Barta's bound for the Heisenberg model on a 13-site fragment of the simple cubic lattice

For 13 spins 1/2, H = Σ Sᵢ·Sⱼ over 21 bonds: 1–3, 2–3, 2–5, 2–8, 3–4, 3–6, 3–9, 4–7, 4–10, 5–6, 5–11, 6–7, 6–12, 7–13, 8–9, 8–11, 9–10, 9–12, 10–13, 11–12, 12–13. Bound the lowest energy E with total Sᶻ = 1/2, and the step from E to the lowest energy with Sᶻ = 3/2.

Bounds are rounded outwards (lower ones down, upper ones up) unless marked “about”. Errors and the step's range come from the printed bounds.

Rotating the sublattice {3,5,7,8,10,12} by π about z (Marshall) makes every exchange element −1/2, so E ≥ min Hψ/ψ for any ψ > 0 on the 1716 configurations with 6 spins down. By Lieb–Mattis the ground state has spin (7 − 6)/2 = 1/2, so E is its energy. If a counts antiparallel bonds, ψ = 1 has Hψ/ψ = 5.25 − a. As a is at most 21 and averages 21×2×6×7/(13×12) = 147/13, −15.75 ≤ E ≤ −6.057.

Take ψ = tᵃ with t = 1.26. Exchanging an antiparallel bond's spins adds −½t^(the change in a) to the diagonal energy. The worst configuration at each a:
a | configurations | down spins of the worst | Hψ/ψ
21 | 1 | {3,5,7,8,10,12} | −5.25 − ½(9t⁻⁴ + 6t⁻⁵ + 4t⁻⁶ + 2t⁻⁷) ≥ −8.679
20 | 1 | {2,4,6,9,11,13} | −4.75 − ½(10t⁻⁴ + 8t⁻⁵ + 2t⁻⁶) ≥ −8.244
18 | 4 | {1,2,6,9,11,13} | −3.75 − ½(3t⁻² + 2t⁻³ + 5t⁻⁴ + 6t⁻⁵ + 2t⁻⁶) ≥ −7.382
17 | 17 | {2,3,7,10,11,12} | −3.25 − ½(4 + 3t⁻² + 5t⁻³ + 5t⁻⁴) ≥ −8.437
16 | 23 | {2,3,6,9,11,13} | −2.75 − ½(t⁴ + t² + 2t⁻¹ + 4t⁻² + 2t⁻³ + 4t⁻⁴ + 2t⁻⁵) ≥ −8.466
15 | 57 | {2,3,4,6,11,13} | −2.25 − ½(t⁵ + t² + 2 + 5t⁻² + 4t⁻³ + 2t⁻⁴) ≥ −8.603
14 | 127 | {5,6,7,8,10,12} | −1.75 − ½(t⁷ + 2 + 5t⁻² + 4t⁻³ + 2t⁻⁴) ≥ −8.243
13 | 238 | {2,3,4,11,12,13} | −1.25 − ½(2t² + 2t + 9) ≥ −8.598
12 | 292 | {5…10} | −0.75 − ½(2t³ + 2t² + 8) ≥ −8.338
11 | 343 | {3,4,6,9,11,12} | −0.25 − ½(t⁵ + t⁴ + t² + 4t + 4) ≥ −8.412
10 | 297 | {2,3,6,7,8,9} | 0.25 − ½(t⁴ + t³ + 6t² + t + 1) ≥ −7.904
9 | 184 | {2,3,5,6,9,12} | 0.75 − ½(t⁵ + t⁴ + 2t³ + 3t² + 2t) ≥ −7.740
8 | 88 | {2,4,5,7,8,11} | 1.25 − ½(2t⁵ + t⁴ + t³ + 3t² + t) ≥ −7.198
7 | 36 | {2…7} | 1.75 − ½(t⁶ + t⁵ + 4t⁴ + t²) ≥ −7.674
6 | 8 | {5,6,7,11,12,13} | 2.25 − ½(t⁷ + t⁶ + 4t⁴) ≥ −7.313
So E ≥ −8.679. Raising t worsens the row a = 15, and lowering it a = 21. Numerically, those values of a hold 12% and 17% of the true state's weight.

For comparison, H is the sum of the stars of 3, 4 and 5 bonds around {3,5,7,8,10,12}, with the minima −(3 + 2)/4, −(4 + 2)/4 and −(5 + 2)/4, so E ≥ −4×1.25 − 1.5 − 1.75 = −8.25.

The eigenvector certifies −7.71227 ≤ E ≤ −7.71226. Barta's and Rayleigh's bounds, each optimized, with parameters counted after symmetry and errors relative to that upper end:
  tᵃ (1 parameter): −8.616 (12%) and −7.442 (3.5%)
  a factor per bond and site (14 parameters): −8.230 (6.7%) and −7.576 (1.8%)
  + pairs at distance 2 (27 parameters, 0.1 s): −8.166 (5.9%) and −7.644 (0.89%)
  + all pairs (30 parameters, 0.2 s): −8.086 (4.8%) and −7.653 (0.77%)
Rayleigh's best t is about 1.337, and at its unrounded value Barta's bound is about −10.8.

With 5 spins down, such functions give [−7.285, −6.94]. So by them alone the step lies between −7.285 + 7.653 = 0.368 and −6.94 + 8.086 = 1.146. That sector's eigenvector certifies [−6.95947, −6.95946], and the two eigenvectors narrow the difference to [0.75279, 0.75281].